N-representability conditions along a potential curve: starting from 6 electrons in 5 orbitals of the molecule C=C1OCO1 with its C1–H7 bond stretched to 1.25 Å

We compare three geometries.
A. The molecule C₃H₄O₂ (SMILES C=C1OCO1, with its heavy atoms numbered from the left), with its C1–H7 bond stretched from 1.07 to 1.25 Å. Bond lengths in Å: C1–C2 1.31.
B. The molecule C₃H₄O₂, with its C1–H7 bond stretched from 1.07 to 1.80 Å. Bond lengths in Å: C1–C2 1.31.
C. The molecule C₃H₄O₂, with its C1–H7 bond stretched from 1.07 to 2.70 Å. Bond lengths in Å: C1–C2 1.31.

We keep 6 electrons in 5 localized RHF/6-31G orbitals, and freeze the other 32. Filled in the mean field: 1 = σ(C1–H7), 2 = p(O3), 3 = π(C1–C2). Empty: 4 = π*(C1–C2), 5 = σ*(C1–H7).

H = Σ h_pq E_pq + ½ Σ (pq|rs)(E_pq E_rs − δ_qr E_ps), where E_pq = a_p†a_q + b_p†b_q, and a and b annihilate up and down electrons. Our bounds are for this finite model, defined by these rounded integrals, with h_pq = h_qp, (pq|rs) = (qp|rs) = (rs|pq) and all others zero. Repulsion integrals under 3 were replaced by their mean field. All energies are in millihartree. H leaves out the nuclear repulsion and the frozen electrons' energy, which change with the geometry, so only the gaps can be compared between geometries. Each integral is given at A/B/C.
h11 = −2318/−1939/−1617, h22 = −2182/−2171/−2156, h33 = −2137/−2069/−2002, h44 = −1826/−1756/−1691, h55 = −1638/−1662/−1573, h15 = −216/−262/−318, h23 = −64/−68/−74, h24 = 12/2/−5, h34 = −44/−10/19
(11|11) = 623/495/394, (11|22) = 175/166/154, (11|33) = 373/332/290, (11|44) = 361/319/277, (11|55) = 601/503/419, (22|22) = 744/745/745, (22|33) = 264/264/264, (22|44) = 310/310/311, (22|55) = 175/168/160, (33|33) = 468/471/474, (33|44) = 463/465/465, (33|55) = 370/342/316, (44|44) = 488/488/488, (44|55) = 360/331/303, (55|55) = 625/547/467
(13|13) = 20/15/11, (14|14) = 20/14/10, (15|15) = 160/165/184, (23|23) = 6/6/6, (24|24) = 32/32/32, (34|34) = 136/137/137, (35|35) = 13/12/12, (45|45) = 15/13/12
(11|15) = 7/7/0, (11|23) = −17/−14/−10, (11|24) = −34/−28/−23, (11|34) = 95/74/56, (22|15) = 26/33/42, (22|23) = 9/9/9, (22|24) = 102/102/102, (22|34) = −64/−64/−64, (33|15) = 85/101/122, (33|24) = −38/−38/−39, (33|34) = 0/3/6, (44|15) = 85/98/116, (44|23) = 7/7/7, (44|24) = −32/−32/−32, (44|34) = −27/−27/−28, (55|15) = −13/−5/6, (55|23) = −17/−15/−13, (55|24) = −33/−30/−26, (55|34) = 97/84/73
(12|13) = −4/0/0, (12|14) = −4/−3/0, (12|45) = −3/0/0, (13|14) = 19/13/9, (13|35) = 14/12/11, (13|45) = 15/12/10, (14|25) = −3/0/0, (14|35) = 14/12/10, (14|45) = 16/13/10, (15|23) = −6/−7/−7, (15|24) = −10/−11/−13, (15|34) = 36/40/44, (23|34) = −25/−26/−26, (24|34) = −5/−5/−5, (35|45) = 13/12/11

We want one set of conditions that bounds the energy E of the lowest singlet well at all three geometries. Which are needed where? The variational 2-RDM (two-electron reduced density matrix) lower bound, or bootstrap, is a semidefinite program. Its unknowns are the one- and two-body moments (expectation values), and it minimizes ⟨H⟩ under conditions that the true state meets. The moments that it finds, the minimizer, need not be those of any state. They can be taken real, and averaged over spin rotations and the changes of orbitals' signs that leave H unchanged. We start with the sum rules ⟨N⟩ = 6, ⟨E_pq N⟩ = 6⟨E_pq⟩ and ⟨S²⟩ = 0, and with ⟨O†O⟩ ≥ 0 for every O that removes two electrons (the P condition), adds two (Q) or moves one (G). At each step we try further conditions, going on to larger ones, up to a limit, if none gains much. We shortlist them by their results, and from that list keep the cheapest that lowers the largest gap at least half as much as the best.

For orbital 1, say, n1 = E11, m1 = 2 − n1, S1 is its spin, and z1, s1 and d1 project on zero, single and double occupation. Numbers are computed in floating point unless they are called proved. Proved bounds are rounded outwards. Unproved energies and gains can be off by 1 in their last digit, as we round them so that they add up. Working uses the printed numbers, an expectation value given without working uses the unrounded moments, and a 0 may be a small number rounded.

The upper bounds come from trial states. Their main configurations are given as the number of electrons in each orbital, with their weights rounded down.
At A, the lowest singlet eigenvector is at −8290.471, with 22200 95.0%, 22020 3.1%, 02202 1.2%, 12111 0.25%, 21120 0.07%, 02022 0.04%.
At B, the lowest singlet eigenvector is at −7710.301, with 22200 91.0%, 02202 4.9%, 22020 3.0%, 12111 0.53%, 02022 0.19%, 21120 0.07%.
At C, the lowest singlet eigenvector is at −7259.716, with 22200 77.2%, 02202 18.0%, 22020 2.7%, 12111 0.86%, 02022 0.70%, 02112 0.07%.

Step 1. P, Q and G leave gaps of 1.805, 2.348 and 3.122.

We look at A. We show a few of the moments, rounded, in units of 10⁻⁴. We mostly pick ones that differ a lot from the trial state's, or that a test below depends on.
moment | meaning | trial state | minimizer
m1m3 | holes in σ(C1–H7) times holes in π(C1–C2) | 45 | 128
m1n4 | holes in σ(C1–H7) times electrons in π*(C1–C2) | 52 | 135
m3n5 | holes in π(C1–C2) times electrons in σ*(C1–H7) | 46 | 128
n4n5 | electrons in π*(C1–C2) times electrons in σ*(C1–H7) | 47 | 135
S1·S3 | spin correlation of σ(C1–H7) and π(C1–C2) | −18 | −3
E43² | a pair from π(C1–C2) to π*(C1–C2) | −3537 | −3611
E51² | a pair from σ(C1–H7) to σ*(C1–H7) | −2265 | −2376
Against the trial state, the minimizer changes the terms of H that move no electrons by +2.19. Among the others, it saves most on moving a pair from σ(C1–H7) to σ*(C1–H7) (−1.76), then a pair from π(C1–C2) to π*(C1–C2) (−1.00), then two electrons from σ(C1–H7) and π(C1–C2) to π*(C1–C2) and σ*(C1–H7) (−0.70).
With K = n4 + n5 electrons excited, ⟨K(K − 1)⟩/⟨K⟩ would be 1 for double excitations alone. It is 1.04 in the trial state and 1.25 in the minimizer, whose excitations come in larger bunches.

To find the numbered tests, we scan thousands of simple inequalities at the minimizer, and pick a few that it breaks, favouring short ones with a large estimated gain.

Erdahl's T2 condition is ⟨O†O + OO†⟩ ≥ 0 for any sum O of products of a creator followed by two annihilators. The three-body terms cancel.
(1) This tests the amplitude for moving two electrons from σ(C1–H7) and π*(C1–C2) to π(C1–C2) and σ*(C1–H7) with the T2 operators u = E31a5, v = E45a5 and w = E13a5, writing (u,v) for ⟨u†v + vu†⟩.
(u,u) = ⟨m1 − ½ m1m3 − ½ m1n5 + ½ m3n5 − 2 S1·S3⟩ = 306 − ½(128) − ½(608) + ½(128) − 2(−3) = 8
(v,v) = ⟨½ n4 + d5 − ½ n4n5⟩ = ½(724) + 151 − ½(135) = 445.5
(w,w) = ⟨m3 − ½ m1m3 + ½ m1n5 − ½ m3n5 − 2 S1·S3⟩ = 705 − ½(128) + ½(608) − ½(128) − 2(−3) = 887
(u,v) = ⟨½ E31E54⟩ = ½(−354) = −177
(u,w) = ⟨E31²⟩ = 76
(v,w) = ⟨½ E13E54⟩ = ½(−4) = −2
For O = 9u + 3v − w, (O,O) = 81(8) + 9(445.5) + 887 + 54(−177) − 18(76) − 6(−2) = −5369.5, which is impossible. The trial state gives 584.

We look at B.
moment | meaning | trial state | minimizer
m1m3 | holes in σ(C1–H7) times holes in π(C1–C2) | 135 | 320
n4n5 | electrons in π*(C1–C2) times electrons in σ*(C1–H7) | 140 | 331
S4·S5 | spin correlation of π*(C1–C2) and σ*(C1–H7) | −41 | −7
E43² | a pair from π(C1–C2) to π*(C1–C2) | −3553 | −3686
E51² | a pair from σ(C1–H7) to σ*(C1–H7) | −4403 | −4513
Against the trial state, the minimizer changes the terms of H that move no electrons by +3.21. Among the others, it saves most on moving a pair from π(C1–C2) to π*(C1–C2) (−1.83), then a pair from σ(C1–H7) to σ*(C1–H7) (−1.80), then two electrons from σ(C1–H7) and π(C1–C2) to π*(C1–C2) and σ*(C1–H7) (−1.68).
⟨K(K − 1)⟩/⟨K⟩ is 1.34, against 1.09 in the trial state.

(2) This tests the amplitude for moving two electrons from σ(C1–H7) and π*(C1–C2) to π(C1–C2) and σ*(C1–H7) with the T2 operators u = E45a1, v = E31a1 and w = E54a1.
(u,u) = ⟨n5 + ½ m1n4 − ½ m1n5 − ½ n4n5 − 2 S4·S5⟩ = 1119 + ½(328) − ½(2227) − ½(331) − 2(−7) = 18
(v,v) = ⟨½ m3 + z1 − ½ m1m3⟩ = ½(762) + 554 − ½(320) = 775
(w,w) = ⟨n4 − ½ m1n4 + ½ m1n5 − ½ n4n5 − 2 S4·S5⟩ = 782 − ½(328) + ½(2227) − ½(331) − 2(−7) = 1580
(u,v) = ⟨½ E31E54⟩ = ½(−732) = −366
(u,w) = ⟨E54²⟩ = 59
(v,w) = ⟨½ E13E54⟩ = ½(−8) = −4
For O = 17u + 7v − w, (O,O) = 289(18) + 49(775) + 1580 + 238(−366) − 34(59) − 14(−4) = −44301, which is impossible. The trial state gives 2270.

We look at C.
moment | meaning | trial state | minimizer
m1m3 | holes in σ(C1–H7) times holes in π(C1–C2) | 388 | 608
m1n5 | holes in σ(C1–H7) times electrons in σ*(C1–H7) | 7657 | 7741
m3n5 | holes in π(C1–C2) times electrons in σ*(C1–H7) | 390 | 644
S1·S3 | spin correlation of σ(C1–H7) and π(C1–C2) | −63 | −20
E51E43 | electrons from σ(C1–H7) to σ*(C1–H7) and from π(C1–C2) to π*(C1–C2) | −636 | −922
Against the trial state, the minimizer changes the terms of H that move no electrons by +4.16. Among the others, it saves most on moving two electrons from σ(C1–H7) and π(C1–C2) to π*(C1–C2) and σ*(C1–H7) (−2.92), then a pair from π(C1–C2) to π*(C1–C2) (−2.52), then a pair from σ(C1–H7) to σ*(C1–H7) (−1.31).

(3) X = n5 − m1, the electrons in σ(C1–H7) and σ*(C1–H7) less 2, takes integer values, so X² ≥ X.
⟨X⟩ = ⟨n5 − m1⟩ = 3908 − 3873 = 35
⟨X²⟩ = ⟨m1 + n5 + 2 z1 + 2 d5 − 2 m1n5⟩ = 3873 + 3908 + 2(1924) + 2(1931) − 2(7741) = 9
⟨½X(X − 1)⟩ = ½(9) − ½(35) = −13, which is impossible. The trial state gives 0.9.

(4) This tests the amplitude for moving two electrons from σ(C1–H7) and π*(C1–C2) to π(C1–C2) and σ*(C1–H7) with the T2 operators u = E31a5, v = E45a5 and w = E13a5.
(u,u) = ⟨m1 − ½ m1m3 − ½ m1n5 + ½ m3n5 − 2 S1·S3⟩ = 3873 − ½(608) − ½(7741) + ½(644) − 2(−20) = 60.5
(v,v) = ⟨½ n4 + d5 − ½ n4n5⟩ = ½(867) + 1931 − ½(637) = 2046
(w,w) = ⟨m3 − ½ m1m3 + ½ m1n5 − ½ m3n5 − 2 S1·S3⟩ = 877 − ½(608) + ½(7741) − ½(644) − 2(−20) = 4161.5
(u,v) = ⟨½ E31E54⟩ = ½(−1414) = −707
(u,w) = ⟨E31²⟩ = 127
(v,w) = ⟨½ E13E54⟩ = ½(−13) = −6.5
For O = 18u + 6v − w, (O,O) = 324(60.5) + 36(2046) + 4161.5 + 216(−707) − 36(127) − 12(−6.5) = −59786.5, which is impossible. The trial state gives 16104.

T1 is like T2, but for products of three annihilators. Braces limit O to some orbitals. Three sets in braces give the orbitals for each of O's three factors. Doublet or quartet limits O to that spin. We can ask that a few orbitals have a positive reduced density matrix, with only the electron numbers and spins that the other orbitals can complete. Its higher moments are new unknowns, shared with any other condition on those orbitals.
A condition's cost is its number of Lagrange multipliers: one for an equation or inequality, and r(r + 1)/2 for each spin block with r rows, which makes 1000 for P, Q and G. Its gain is the rise in the bound when we add it and solve again.
To search for good orbitals for a type of condition, we estimate the gains of many choices at one geometry, solve with up to three of the most promising, and list the best at that geometry. Other candidates may just take the orbitals of a numbered test. In all we solve with 21 conditions, and list 13.
condition | cost | gain at A | gain at B | gain at C | largest gap
(2) with any coefficients | 6 | 1.028 | 1.097 | 0.538 | 2.584
(3) for every choice of orbitals | 10 | 0.000 | 0.002 | 0.080 | 3.042
density matrix of {1,5} | 15 | 0.000 | 0.002 | 0.085 | 3.037
quartet T2 on {1,4,5}†{1,4}{3,4} | 45 | 0.604 | 0.878 | 0.951 | 2.171
quartet T2 on {1,3,4}†{1,5}{4,5} | 45 | 1.114 | 1.279 | 1.230 | 1.892
quartet T2 on {1,4,5} | 45 | 0.301 | 0.112 | 0.112 | 3.010
(1) for every choice of orbitals | 120 | 1.177 | 1.207 | 0.750 | 2.372
(4) for every choice of orbitals | 120 | 1.175 | 1.247 | 1.166 | 1.956
doublet T2 on {1,5}†{1,5}{3,4} | 136 | 1.248 | 1.371 | 1.526 | 1.596
doublet T2 on {1,5}†{3,4}{1,3,4} | 136 | 1.080 | 1.346 | 1.691 | 1.431
T2 on {1,3,4}†{5}{1,3,5} | 141 | 1.413 | 1.547 | 1.330 | 1.792
T2 on {3,4,5}†{1}{1,4,5} | 141 | 1.233 | 1.477 | 1.094 | 2.028
T1 on {1,5}{1,3,4}{3,4,5} | 181 | 1.585 | 1.808 | 2.239 | 0.883
We keep quartet T2 on {1,3,4}†{1,5}{4,5}, and the gaps become 0.691, 1.069 and 1.892.

Step 2. The largest gap is at C.
moment | meaning | trial state | minimizer
d5 | σ*(C1–H7) doubly occupied | 1892 | 1913
m3n5 | holes in π(C1–C2) times electrons in σ*(C1–H7) | 390 | 466
S1·S2 | spin correlation of σ(C1–H7) and p(O3) | −2 | −11
E31² | a pair from σ(C1–H7) to π(C1–C2) | 73 | 368
E51E43 | electrons from σ(C1–H7) to σ*(C1–H7) and from π(C1–C2) to π*(C1–C2) | −636 | −953

(5) This tests the amplitude for moving a pair from σ(C1–H7) to π(C1–C2) with the T2 operators u = E35a1, v = E31a5 and w = E15a3.
(u,u) = ⟨m1 − ½ m1m3 − ½ m1n5 + ½ m3n5 − 2 S3·S5⟩ = 73
(v,v) = ⟨m1 − ½ m1m3 − ½ m1n5 + ½ m3n5 − 2 S1·S3⟩ = 200
(w,w) = ⟨m3 − ½ m1m3 + ½ m1n5 − ½ m3n5 − 2 S1·S5⟩ = 4196
(u,v) = ⟨−½ m1 + ¼ m1m3 + ¼ m1n5 − ¼ m3n5 + S1·S3 − S1·S5 + S3·S5⟩ = −122
(u,w) = ⟨−½ E31²⟩ = −184
(v,w) = ⟨−½ E31²⟩ = −184
For O = 16u + 10v + w, (O,O) = 256(73) + 100(200) + 4196 + 320(−122) + 32(−184) + 20(−184) = −5724, which is impossible. The trial state gives 3905.

(6) An odd number of electrons in π*(C1–C2) leaves a net spin. With Y = n4 − 1 and T = S4 + 2 S5, Y + 2Tz is odd, so its square is at least 1, and averaging over rotations gives 3Y² + 4T² ≥ 3.
⟨Y²⟩ = ⟨1 − n4 + 2 d4⟩ = 10000 − 822 + 2(351) = 9880
⟨T²⟩ = ⟨¾ s4 + 3 s5 + 4 S4·S5⟩ = ¾(120) + 3(83) + 4(−68) = 67
⟨3Y² + 4T² − 3⟩ = 3(9880) + 4(67) − 30000 = −92, which is impossible. The trial state gives 64.

We solve with 16 conditions, and list 9.
condition | cost | gain at A | gain at B | gain at C | largest gap
(5) with any coefficients | 6 | 0.025 | 0.082 | 0.124 | 1.768
density matrix of {4,5} | 15 | 0.031 | 0.046 | 0.034 | 1.858
(6) for every choice of orbitals | 20 | 0.031 | 0.046 | 0.034 | 1.858
T2 on {2,3,4}†{1,5}{1,5} | 84 | 0.280 | 0.404 | 0.579 | 1.313
density matrix of {1,3,5} | 91 | 0.333 | 0.368 | 0.382 | 1.510
doublet T2 on {1,5}†{1,5}{3,4} | 136 | 0.331 | 0.255 | 0.392 | 1.500
quartet T2 on {3,4,5}†{1,4,5}{3,4,5} | 171 | 0.386 | 0.518 | 0.846 | 1.046
quartet T2 on {1,3,4}†{1,4,5}{3,4,5} | 171 | 0.421 | 0.494 | 0.869 | 1.023
T1 on {1,5}{1,3,4}{3,4,5} | 181 | 0.478 | 0.540 | 1.017 | 0.875
We keep T2 on {2,3,4}†{1,5}{1,5}, and the gaps become 0.411, 0.665 and 1.313.

Step 3. The largest gap is at C.
moment | meaning | trial state | minimizer
m1m3 | holes in σ(C1–H7) times holes in π(C1–C2) | 388 | 284
m1n4 | holes in σ(C1–H7) times electrons in π*(C1–C2) | 400 | 276
m1n5 | holes in σ(C1–H7) times electrons in σ*(C1–H7) | 7657 | 7730
E53² | a pair from π(C1–C2) to σ*(C1–H7) | −135 | −710
E41E53 | electrons from σ(C1–H7) to π*(C1–C2) and from π(C1–C2) to σ*(C1–H7) | −1136 | −1345

(7) This tests the amplitude for moving two electrons from σ(C1–H7) and π*(C1–C2) to π(C1–C2) and σ*(C1–H7) with the T2 operators u = E35a1, v = E45a5 and w = E53a1.
(u,u) = ⟨m1 − ½ m1m3 − ½ m1n5 + ½ m3n5 − 2 S3·S5⟩ = 89
(v,v) = ⟨½ n4 + d5 − ½ n4n5⟩ = 2190
(w,w) = ⟨2 − m1 − m3 − n5 + ½ m1m3 + ½ m1n5 + ½ m3n5 − 2 S3·S5⟩ = 15501
(u,v) = ⟨−½ E31E54 − ½ E51E34⟩ = 407
(u,w) = ⟨E53²⟩ = −710
(v,w) = 0
For O = 20u − 4v + w, (O,O) = 400(89) + 16(2190) + 15501 − 160(407) + 40(−710) − 8(0) = −7379, which is impossible. The trial state gives 17133.

T2′ extends T2 by letting each of its two squares add its own single annihilators, on any of the same orbitals, to O.
We solve with 12 conditions, and list 7.
condition | cost | gain at A | gain at B | gain at C | largest gap
(7) with any coefficients | 6 | 0.001 | 0.007 | 0.028 | 1.285
T1 on {1,3,5} | 37 | 0.094 | 0.080 | 0.156 | 1.157
T2′ on {1,2} | 81 | 0.000 | 0.000 | 0.000 | 1.313
doublet T2 on {1,5}†{1,5}{3,4} | 136 | 0.076 | 0.017 | 0.062 | 1.251
doublet T2 on {1,5}†{3,4}{2,3,4} | 136 | 0.000 | 0.026 | 0.185 | 1.128
quartet T2 on {1,3,4}†{1,4,5}{3,4,5} | 171 | 0.160 | 0.172 | 0.526 | 0.787
T2 on {3,4}†{1,5}{3,4} | 172 | 0.045 | 0.091 | 0.440 | 0.873
We keep quartet T2 on {1,3,4}†{1,4,5}{3,4,5}, and the gaps become 0.251, 0.493 and 0.787.

Step 4. The largest gap is at C.
moment | meaning | trial state | minimizer
m1m3 | holes in σ(C1–H7) times holes in π(C1–C2) | 388 | 224
m1n4 | holes in σ(C1–H7) times electrons in π*(C1–C2) | 400 | 239
n4n5 | electrons in π*(C1–C2) times electrons in σ*(C1–H7) | 399 | 238
E43 | an electron from π(C1–C2) to π*(C1–C2) | −394 | −400
E51E43 | electrons from σ(C1–H7) to σ*(C1–H7) and from π(C1–C2) to π*(C1–C2) | −636 | −725

We solve with 27 conditions, and list 12. From a long list like this one we also drop some at random, but never the best of all at that geometry.
condition | cost | gain at A | gain at B | gain at C | largest gap
quartet T2 on {1,4,5} | 45 | 0.010 | 0.003 | 0.011 | 0.776
T1 on {1,3}{2,5}{1,3,5} | 115 | 0.030 | 0.024 | 0.035 | 0.752
T2 on {4,5}†{1,5}{4,5} | 126 | 0.002 | 0.000 | 0.002 | 0.785
quartet T2 on {1,4,5}†{1,4,5}{3,4,5} | 171 | 0.027 | 0.021 | 0.031 | 0.756
T1 on {1,5}{1,3,4}{3,4,5} | 181 | 0.061 | 0.053 | 0.077 | 0.710
T1 on {1,3,4,5} | 220 | 0.061 | 0.053 | 0.077 | 0.710
quartet T2 on {1,2,3,4}†{1,4,5}{3,4,5} | 300 | 0.046 | 0.061 | 0.114 | 0.673
quartet T2 on {1,3,4,5} | 300 | 0.040 | 0.055 | 0.095 | 0.692
density matrix of {1,3,4,5} | 475 | 0.205 | 0.317 | 0.629 | 0.176
T2 on {1,2,3,4}†{1,3}{1,5} | 484 | 0.026 | 0.022 | 0.026 | 0.761
all of T1 | 875 | 0.155 | 0.210 | 0.322 | 0.465
T2 on {1,2,3,4,5}†{1,5}{1,4,5} | 940 | 0.081 | 0.159 | 0.455 | 0.334
We keep the density matrix of {1,3,4,5}, and the gaps become 0.046, 0.176 and 0.158.

The non-parallelity error, the largest gap less the smallest, has gone from 1.317 to 0.130. For comparison, P, Q and G would leave 0.101, 0.287 and 0.472 with all of T1 at a cost of 875, or 0.012, 0.052 and 0.047 with all of T2′ at a cost of 10455.

For the conditions that we kept, the Lagrange multipliers write H as a constant plus terms with nonnegative expectation values (a sum-of-squares certificate, too long to print). Rounding them and the trial states, checking in exact arithmetic and rounding the result outwards proves −8290.518 ≤ E(A) ≤ −8290.471, −7710.478 ≤ E(B) ≤ −7710.301 and −7259.874 ≤ E(C) ≤ −7259.715.
Evaluating the certificate in the trial state shows where the remaining gap at B is, rounded so as to add up: 0.001 in P, 0.009 in Q, 0.108 in G, 0.021 in T2 on {2,3,4}†{1,5}{1,5} and 0.037 in the density matrix of {1,3,4,5}. The other conditions have under 0.001 each.